Temple and Schur bounds for Fe₂Ni as a sulfide-bridged linear trimer

Site 1 is Ni²⁺ (s = 1); site 2 is Fe³⁺ (s = 5/2); site 3 is Fe²⁺ (s = 2). H = Σ J Sᵢ·Sⱼ over 3 bonds (model values, cm⁻¹):
J = 180 on 1–2
J = 150 on 2–3
J = 130 on 1–3
Bound E(S), the lowest energy of total spin S, and find the ground state's spin.

Bounds are rounded outwards (lower ones down, upper ones up), and the terms of Schur's sum are rounded up. Errors and differences come from the printed numbers.

With S(…) summing spins, H is H₀ = 180 S₁·S₂ + 150 S(1,2)·S₃ plus V = −20 S₁·S₃. If S(1,2) has spin a, H₀ has Kambe's levels ε = 15 a(a+1) + 75 S(S+1) − 1417.5. Also −20 S₁·S₃ ≥ −20×1×2 = −40.

By Weyl, a sector's nth level is at least its nth ε − 40; ρ is this bound for n = 2. Its first Kambe state has ⟨H⟩ = η ≥ E, where each bond of V adds J × projection factors × the dot product of the groups it joins. V's squared elements w to other states follow from 6j symbols, and only nonzero ones are listed. Temple gives E ≥ η − Σw/(ρ − η) if η < ρ. The Schur complement gives E ≥ L if L < ρ and Σ w/(ε − 40 − L) ≤ η − L.

S = 3/2, 3 multiplets: a = 3/2 at ε = −1080, 5/2 at −1005, 7/2 at −900.
  η = −1080 − 20×(−2/5)×(−3) = −1104, and ρ = −1045.
  To a = 5/2 at −1005: w = 20²×49/25 = 784
  Temple: E ≥ −1104 − 784/59 ≥ −1117.29.
  Schur: L = −1115.18 works, as 784/70.18 ≤ 11.172 ≤ 11.18.

S = 1/2, 2 multiplets: a = 3/2 at ε = −1305, 5/2 at −1230.
  η = −1305 − 20×(−2/5)×(−9/2) = −1341, and ρ = −1270.
  To a = 5/2 at −1230: w = 20²×14/25 = 224
  Temple: E ≥ −1341 − 224/71 ≥ −1344.16.
  Schur: L = −1344.03 works, as 224/74.03 ≤ 3.026 ≤ 3.03.

Diagonalization certifies −1110.700 ≤ E(3/2) ≤ −1110.699. Errors from that upper end, relative to η − E ≈ −1104 + 1110.699 = 6.699, with Schur and Ritz keeping the lowest Kambe states exactly:
  Weyl: ≥ −1120 (139%)
  Temple: ≥ −1117.29 (98.4%)
  1 state: ≥ −1115.18 (67%), ≤ −1104 (100%)
  2 states: ≥ −1110.736 (0.55%), ≤ −1110.632 (1.0%)
Second-order perturbation theory, −1104 − 784/75 ≈ −1114.45, is too low by 56% of η − E.

For other spins Weyl gives E(5/2) ≥ −745 from a = 3/2, E(7/2) ≥ −220 from a = 3/2, E(9/2) ≥ 530 from a = 5/2, and no less for the rest. So S = 1/2 is lowest, by between −1110.7 + 1341 = 230.3 and −1110.699 + 1344.03 = 233.331 cm⁻¹.